Bottom of the lowest band, from local energies, in a rhombohedral lattice with space group R3̄m

A particle in the infinite continuum has H = −∇² + V, where

V = −0.1 C₁
C₁ = cos(x + z) + cos(y − z) + cos(x − y − z)

The coordinates are the phases bᵢ·r of the conventional cell's reciprocal basis, so ∇² = ∂x² + ∂x∂y + ∂y² + 0.1∂z², with energies in units of ħ²b₁²/2m. Reciprocal vectors G = (h, j, l) have integer entries with j + l − h divisible by 3, and |G|² = h² + hj + j² + 0.1l². Bound the least energy E₀, which is measured from V's mean.

Bounds are rounded outwards (lower ones down, upper ones up). Percentages come from the printed numbers.

Term by term, V ≥ v = −(0.1×3) = −0.3. To improve on E₀ ≥ −0.3, write H = (∇ + ∇S)†·(∇ + ∇S) + ε, with S real and periodic. Here ε = V + ∇²S − |∇S|² is the local energy of exp(−S). The first term is nonnegative and annihilates exp(−S), so min ε ≤ E₀ ≤ max ε (Barta).

Build S from C₁. Each symmetrized wave C below has −∇²C = tC, so its coefficient in ∇Cᵢ·∇Cⱼ is that in CᵢCⱼ times (tᵢ + tⱼ − t)/2.

wave | t | size at most
C₁ | 1.1 | 3
C₂ = cos(x − 2z) + cos(y + 2z) + cos(x − y + 2z) | 1.4 | 3
C₃ = cos(2x − y) + cos(x − 2y) + cos(x + y) | 3 | 3
C₄ = cos(2x + 2z) + cos(2y − 2z) + cos(2x − 2y − 2z) | 4.4 | 3

C₁² = 3/2 + C₂ + C₃ + (1/2) C₄, so |∇C₁|² = 33/20 + (2/5) C₂ − (2/5) C₃ − (11/20) C₄

For S = s₁C₁, ε has mean −1.65 s₁², and its terms include C₁ times −0.1 − 1.1 s₁.

The coefficient −1/11 would make ∇²S cancel V. Tuned for a term-by-term estimate, S = −0.091 C₁ gives
ε = −0.01366365 + 0.0001 C₁ − 0.0033124 C₂ + 0.0033124 C₃ + 0.00455455 C₄.
The waves add up to at most 0.03384 in size, so E₀ ≥ −0.0476.

Tuned for the true minimum, S = −0.087 C₁ gives
ε = −0.01248885 − 0.0043 C₁ − 0.0030276 C₂ + 0.0030276 C₃ + 0.00416295 C₄.
At (0, π, π/2), ε ≈ −0.0310, and subdivision proves −0.0325 ≤ ε ≤ 0.013 everywhere.

Since min ε is concave in S, it can be maximized numerically, and then proved by subdivision. The listed waves join S in order of their terms' sizes in the last ε above. The shortfall is measured from the upper end of −0.01360443 ≤ E₀ ≤ −0.01360442, which Ritz's method and a Schur complement give in 821 fully symmetric functions (the ground state is positive, so it has that symmetry).

waves in S | rounded coefficient of C₁ | E₀ ≥ | relative shortfall | time
C₁ | −0.087 | −0.0325 | 139% | 30 ms
+ C₂, C₄ | −0.090 | −0.0196 | 44% | 0.2 s
+ C₃ | −0.091 | −0.0151 | 11% | 0.2 s
+ 4 more from the previous row's ε | −0.091 | −0.01416 | 4.1% | 2.4 s
+ 8 more from the previous row's ε | −0.091 | −0.0136134 | 0.066% | 0.7 s
+ 16 more from the previous row's ε | −0.091 | −0.01360479 | 0.0027% | 1.0 s

The dual of the first row minimizes the energy over densities subject only to the uncertainty relation ⟨−∇²⟩ ≥ (121/400) ⟨C₁⟩²/⟨33/20 + (2/5) C₂ − (2/5) C₃ − (11/20) C₄⟩. These means are uncertified:

mean of | relaxed density | ground state
C₁ | 0.62 | 0.27
−∇² | 0.030 | 0.014

Second-order perturbation theory gives −0.1²×(3/2)/1.1 ≈ −0.013636, which is provably too low, by about 0.23% of |E₀|.